Temple's bound for H₆⁵⁺ as a piece of the body-centred cubic lattice

Nuclei 1–6, each of charge 1, are fixed at (0,1,0), (1,0,1), (1,2,1), (2,1,0), (2,1,2) and (3,2,1), in units of 4/√3. An electron in ℝ³, at distances r₁, …, r₆ from them, has H = −½Δ − 1/r₁ − … − 1/r₆ in atomic units. We enclose its ground energy E from a trial function's mean ⟨H⟩ and variance σ².

Bounds are rounded outwards (lower ones down, upper ones up), and gaps come from the printed numbers. Each basis's ⟨H⟩ and Eckart's numerator are rounded up, and ρ and Eckart's denominator down.

The point group C₂ makes the sites within {1,6}, {2,5} and {3,4} equivalent. The distances, which the sums use unrounded, are
site | to 1 | to 2 | to 3 | to 4 | to 5 | to 6 | others' charge/distance, summed | ⟨H⟩ in its 1s orbital
1 | 0 | 4 | 4 | 4.62 | 6.53 | 7.66 | 1.00 | −1.50
2 | 4 | 0 | 4.62 | 4 | 4 | 6.53 | 1.12 | −1.62
3 | 4 | 4.62 | 0 | 4 | 4 | 4.62 | 1.18 | −1.68

The ground state has no node, so the group leaves it unchanged, and all trial functions below are invariant too. If ρ is at most the next level of that symmetry, then ⟨(H−E)(H−ρ)⟩ ≥ 0, so E ≥ ⟨H⟩ − σ²/(ρ − ⟨H⟩) once ⟨H⟩ < ρ. Birman–Schwinger with N Sturmian shells on each of the 6 sites and a bounded tail certifies these floors under the first three such levels:
N | lowest | second | third | time
2 | −3.56 | −3.56 | −3.56 | 50 ms
4 | −2.08 | −2.03 | −2.02 | 60 ms
6 | −1.88 | −1.72 | −1.63 | 0.2 s
8 | −1.85 | −1.66 | −1.54 | 0.7 s
10 | −1.837 | −1.640 | −1.508 | 2.7 s
So take ρ = −1.64.

As a first trial function u, add up
3e^(−0.3rᵢ²) + 2e^(−2rᵢ²) for i = 1,6;
6e^(−0.3rᵢ²) + 5e^(−2rᵢ²) for i = 2,5;
e^(−0.06rᵢ²) + 10e^(−0.3rᵢ²) + 9e^(−2rᵢ²) for i = 3,4.
With T = −½Δ and V = T − H, normalized u has ⟨T⟩ = 0.315, ⟨V⟩ = 2.073, ‖Tu‖² = 0.5056, 2⟨Tu,Vu⟩ = 2.1583 and ⟨V²⟩ = 4.9777. So ⟨H⟩ is in [−1.758, −1.757] and σ² = ‖Hu‖² − ⟨H⟩² ≈ 0.5056 − 2.1583 + 4.9777 − 3.0892, from unrounded integrals, is at most 0.236, which gives E ≥ −1.758 − 0.236/0.117 ≥ −3.78.

Now give each site Gaussians with exponents 0.015×2.5ʲ, j = 0–31 for s, 1–10 for p, 1–6 for d and 2–4 for f, and keep their combinations of that symmetry; the interval integrals take 25 s. Temple uses the Ritz vector, and Lehmann's bound is Temple's maximized over the basis, which grows in j or in angular momentum, whichever gives the smaller σ². The split is the percentage of σ² within 0.15 of a site, from 0.15 to 1.5, and beyond 1.5 (uncertified).
basis | size | ⟨H⟩ | σ² ≤ | split | Temple | Lehmann | its gap/(−E)
s, j≤3 | 12 | −1.726 | 0.222 | 31/48/21 | −4.31 | −4.14 | 132%
sp, j≤3 | 39 | −1.787 | 0.160 | 39/51/10 | −2.88 | −2.69 | 49%
sp, j≤6 | 75 | −1.824 | 0.146 | 84/13/3 | −2.62 | −2.39 | 31%
sp, j≤10 | 123 | −1.826 | 0.0360 | 85/4/11 | −2.02 | −2.00 | 9.5%
sp, j≤15 | 138 | −1.8268 | 0.00881 | 38/16/46 | −1.874 | −1.866 | 2.1%
spd, j≤15 | 228 | −1.8298 | 0.00341 | 91/2/7 | −1.848 | −1.848 | 0.99%
spd, j≤20 | 243 | −1.82985 | 0.000648 | 52/9/39 | −1.8333 | −1.8329 | 0.17%
spdf, j≤20 | 306 | −1.82997 | 0.000330 | 96/1/3 | −1.8318 | −1.8317 | 0.095%
spdf, j≤25 | 321 | −1.829974 | 4.65×10⁻⁵ | 70/7/23 | −1.83022 | −1.83021 | 0.013%
spdf, j≤31 | 339 | −1.8299740 | 1.68×10⁻⁵ | 15/21/64 | −1.830063 | −1.830050 | 0.0042%
In the last row Temple's bound is 1.68×10⁻⁵/0.190 ≈ 8.8×10⁻⁵ under ⟨H⟩, and beats the Sturmian floor −1.837.

Raising the top exponent from 1.4×10⁶ to 1.3×10⁸ divides σ² by 7.1 and lifts Temple's bound by 0.0016, while the unrounded ⟨H⟩ moves by less than 10⁻⁹. A missing cusp costs variance in proportion to (charge × ψ)² at the site. The best ψ has |ψ| = 0.071 at {1,6}, |ψ| = 0.17 at {2,5} and |ψ| = 0.26 at {3,4}, which, counting every site, predicts shares of 5%, 28% and 67%; within 0.15 of the sites, the row spdf, j≤20 has 5%, 27% and 68%.

Leaving out some of the 339 functions moves the two unrounded bounds as follows:
left out | ⟨H⟩ rises by | Lehmann falls by
j>10 | 7.8×10⁻⁶ | 0.13
exponents up to 0.0375 | 4.8×10⁻⁷ | 5.5×10⁻⁶
p | 0.0021 | 0.028
d | 0.0020 | 0.014
f | 0.00012 | 0.0012
those on {1,6} | 0.0026 | 0.0081
those on {2,5} | 0.013 | 0.0078
those on {3,4} | 0.036 | 0.031

The second level's floor from N = 4, −2.03, is under E itself and can't serve as ρ. With ρ = −1.72 from N = 6, Temple's last gap would be 0.00015 in place of 8.8×10⁻⁵. Lehmann's method with two levels under ρ = −1.51 gives E ≥ −1.830019. Its floor for the second level of this symmetry, with the second Ritz value, puts that level in [−1.62534, −1.62514], which is [0.20463, 0.20488] above E. By Eckart's inequality, at most (⟨H⟩ − E)/(ρ − E) ≤ 4.5×10⁻⁵/0.190 ≤ 0.00024 of the last Ritz vector's squared norm lies outside the true state. Altogether −1.830019 ≤ E ≤ −1.829974.